Certifying the spin gap of a complete bipartite graph of 2 and 4 sites in the attractive Hubbard model

The six sites have one orbital each, and the eight bonds are 2–3, 1–3, 1–4, 1–5, 1–6, 2–4, 2–5 and 2–6. The Hamiltonian is H = −t Σ hᵢⱼ + U Σ nᵢ↑nᵢ↓, where hᵢⱼ = Σσ (c†ᵢσ cⱼσ + h.c.) hops along a bond. Here t = 1 and U = −4, so energies are in units of t.

For five electrons in this finite lattice model, E(S) is the lowest energy with total spin S. Which spin lies lowest, and by how much?

Bounds are rounded outwards (lower ones down, upper ones up). Gaps and percentages come from the rounded numbers.

The one-electron levels are ±2.828 and 0 (four times), so five free electrons leave an open shell, with three in the four orbitals at 0.

S | multiplets | free electrons | E(S) ≤ (numerical eigenvector)
1/2 | 210 | −5.66 | −12.039
3/2 | 84 | −5.66 | −8.910
5/2 | 6 | −2.83 | −2.828

The trial states suggest Δ = E(3/2) − E(1/2) ≈ 3.129, but a positive lower bound on Δ needs a lower bound on E(3/2) above −12.039. We minimize ⟨H⟩ over moments for which ⟨A†B⟩ is a positive semidefinite matrix, and verify the dual solution in interval arithmetic. The sector enters as ⟨A†Z⟩ = 0 for Z = Σnᵢ − 5 and the total Sᶻ − S and S⁺, which annihilate a multiplet's top state. Operators that lead to an impossible sector are set to annihilate the state. Moments are averaged over the 48 permutations of the sites that preserve H. Rung 0 draws A and B from 1, cᵢσ, nᵢ, nᵢ↑nᵢ↓, cᵢ↑cᵢ↓ and the spins Sᵢ, and each later rung adds a family, all together with adjoints, spin-rotated images and i ↔ j.

rung | added | moments | seconds | E(1/2) ≥ | E(3/2) ≥ | Δ ≥ | Δ ≤
0 | – | 39 and 39 | 0.07 | −13.657 | −9.657 | 2.382 | 4.747
1 | nᵢ↓cᵢ↑ on the 6 sites | 53 and 53 | 0.08 | −12.876 | −9.040 | 2.999 | 3.966
2 | c†ⱼ↓cᵢ↑cᵢ↓ on the 8 bonds | 85 and 85 | 0.1 | −12.734 | −9.013 | 3.026 | 3.824
3 | nᵢcⱼ↑ on the 8 bonds | 123 and 123 | 0.2 | −12.398 | −8.960 | 3.079 | 3.488
4 | c†c and cc on all 15 pairs (the D, Q and G conditions) | 158 and 158 | 0.5 | −12.224 | −8.911 | 3.128 | 3.314
5 | c†ₖ↓cᵢ↑cᵢ↓ on the 7 pairs i, k two bonds apart | 175 and 175 | 0.6 | −12.153 | −8.911 | 3.128 | 3.243
6 | nᵢcₖ↑ on the 7 pairs i, k two bonds apart | 189 and 189 | 0.8 | −12.150 | −8.911 | 3.128 | 3.240
7 | Sᶻᵢcⱼ↑ + S⁻ᵢcⱼ↓ on the 8 bonds | 238 and 238 | 1.2 | −12.140 | −8.911 | 3.128 | 3.230
8 | the spin-½ parts of c†cc, one factor per site, on the 16 connected triples | 315 and 315 | 5.2 | −12.086 | −8.911 | 3.128 | 3.176

Rung 0 is the first to prove Δ > 0, and the last bracket is 1.5% as wide as the expected gap. For the other spins, a certified diagonalization gives E(5/2) ≥ −2.829. So the ground state is a doublet, and these bounds put every other spin at least 3.128 higher. Here the sectors are small enough for verified Cholesky factorizations of H − E. With the numerical eigenvectors they give −12.0394 ≤ E(1/2) ≤ −12.0393 and −8.9102 ≤ E(3/2) ≤ −8.9101, so 3.1291 ≤ Δ ≤ 3.1293. The differences of each rung's two lower bounds, 3.836, 3.721, 3.438, 3.313, 3.242, 3.239, 3.229 and 3.175 from rung 1 on, are only estimates. At rung 8, a rotation-invariant mixture with only ⟨S²⟩ ≥ 15/4 has 147 moments and gives E(3/2) ≥ −9.709, a loss of 0.798. Keeping Sᶻ = 3/2 but dropping the condition on S⁺ gives −8.911, with no loss at these digits.

Some uncertified moments at rung 8, beside the symmetry-averaged trial states', are:

moment | S = 1/2, optimum | S = 1/2, trial | S = 3/2, optimum | S = 3/2, trial
⟨Sᶻ₁⟩ | 0.149 | 0.203 | 0.257 | 0.257
⟨Sᶻ₃⟩ | 0.051 | 0.024 | 0.246 | 0.246
⟨h₁₃⟩ | 0.625 | 0.637 | 0.667 | 0.667
electrons per orbital at −2.828 | 1.864 | 1.895 | 1.918 | 1.918
electrons per orbital at 0.000 | 0.760 | 0.753 | 0.762 | 0.762
electrons per orbital at 2.828 | 0.096 | 0.093 | 0.033 | 0.033

For other values of U the first rungs give these lower bounds on Δ.

U | E(1/2) ≤ | E(3/2) ≤ | difference | rung 1 | rung 2 | rung 3 | rung 4 | rung 5 | rung 6 | rung 7 | rung 8
−8 | −19.350 | −12.625 | 6.725 | 6.515 | 6.571 | 6.642 | 6.724 | 6.724 | 6.724 | 6.724 | 6.724
−2 | −8.695 | −7.183 | 1.512 | 1.453 | 1.463 | 1.488 | 1.511 | 1.511 | 1.511 | 1.511 | 1.511
1 | −5.051 | −5.135 | −0.084 | −0.111 | −0.107 | −0.090 | −0.085 | −0.085 | −0.085 | −0.085 | −0.085
2 | −4.586 | −4.695 | −0.109 | −0.207 | −0.197 | −0.146 | −0.110 | −0.110 | −0.110 | −0.110 | −0.110
4 | −3.959 | −4.039 | −0.080 | −0.404 | −0.390 | −0.284 | −0.081 | −0.081 | −0.081 | −0.081 | −0.081
8 | −3.350 | −3.325 | 0.025 | −0.694 | −0.678 | −0.500 | 0.021 | 0.023 | 0.024 | 0.024 | 0.024
16 | −2.931 | −2.930 | 0.001 | −0.905 | −0.889 | −0.579 | −0.008 | −0.008 | −0.008 | −0.008 | −0.001